A renormalized lower bound for a spin-½ chain with XZX, XX and ZZ terms

Each site n ∈ ℤ has a spin ½, with Pauli matrices Xₙ, Yₙ, Zₙ, and

H = Σₙ [XₙZₙ₊₁Xₙ₊₂ − 2 XₙXₙ₊₁ + ZₙZₙ₊₁].

Bound the ground-state energy per site, e, by consistent marginals that a matrix-product tensor compresses.

Bounds are rounded outwards (lower ones down, upper ones up). Gaps come from the printed numbers.

Take the matrix-product state with A(↑) = [[6, −3], [3, 1]] and A(↓) = [[7, 2], [−2, −2]]. On the entries 11, 12, 22 of a symmetric M, its transfer map M → ΣAMAᵀ is [[85, −8, 13], [4, −21, −7], [13, 14, 5]], with leading eigenvalue 86.91. Contracting with the left and right fixed points [[0.860, −0.023], [−0.023, 0.140]] and [[0.860, 0.023], [0.023, 0.140]] (shown rounded) gives ⟨XₙZₙ₊₁Xₙ₊₂⟩ = −0.3119, ⟨XₙXₙ₊₁⟩ = 0.8527 and ⟨ZₙZₙ₊₁⟩ = −0.2464, so e ≤ −2.2637. Bond dimension χ = 32 gives e ≤ −2.267689. The best product state found has −2.079201, which puts the correlation energy at about 0.188488. Gaps to −2.267689, in brackets below, are fractions of that.

Minimizing the energy over density matrices of a window whose left and right marginals agree gives e ≥ −2.450 on 3 sites (97%), −2.399 on 4 (70%), −2.292 on 5 (13%), −2.292 on 6 (13%), −2.2752 on 7 (4.0%) and −2.2752 on 8 (4.0%), the last in 11 s.

Beyond six sites, keep only ω = (1⊗W⊗1)ρ(1⊗W⊗1)ᵀ, of side 4χ², where W sends the inner spins to the product of their matrices: ↑↑ → [[27, −21], [21, −8]], ↑↓ → [[48, 18], [19, 4]], ↓↑ → [[48, −19], [−18, 4]], ↓↓ → [[45, 10], [−10, 0]], and so on. If R and L multiply in one more spin's matrix on the right and on the left, the next length's ω′ ⪰ 0 has tr_right ω′ = (1⊗R)ω(1⊗R)ᵀ and tr_left ω′ = (L⊗1)ω(L⊗1)ᵀ. The state is also averaged over the rotation by π about z, which the six-site ρ must respect. The true state meets all these conditions whatever the tensor, so each entry below is a lower bound on e. A column ends when it stalls, closes the gap or grows costly.

sites | side of ρ | the tensor above | a χ = 3 tensor with energy −2.26728 | a χ = 4 tensor with energy −2.267629
8 | 256 | −2.2752 (4.0%), 0.09 s | −2.2752 (4.0%), 0.3 s | −2.2752 (4.0%), 2 s
12 | 4096 | −2.2733 (3.0%), 0.1 s | −2.2695 (0.96%), 0.9 s | −2.26848 (0.42%), 14 s
16 | 65536 | −2.2732 (2.9%), 0.3 s | −2.2691 (0.75%), 2 s | −2.26783 (0.075%), 31 s
24 | 2²⁴ | not run | −2.2691 (0.75%), 4 s | −2.267743 (0.029%), 58 s

Compression leaves a gap of 0.000054 at best in this table, 139 times smaller than the 0.007511 of eight full sites. A random χ = 2 tensor gives −2.281 (7.1%) on 12 sites. Altogether −2.267743 ≤ e ≤ −2.267689. The lower bound comes from the table's entry for 24 sites and χ = 4, and the upper from the state with χ = 32, by separate certificates that are not printed.

uncertified mean | optimum on 24 sites, χ = 4 | a trial state of large χ
XₙZₙ₊₁Xₙ₊₂ | −0.2775 | −0.2775
XₙXₙ₊₁ | 0.8677 | 0.8679
ZₙZₙ₊₁ | −0.2548 | −0.2544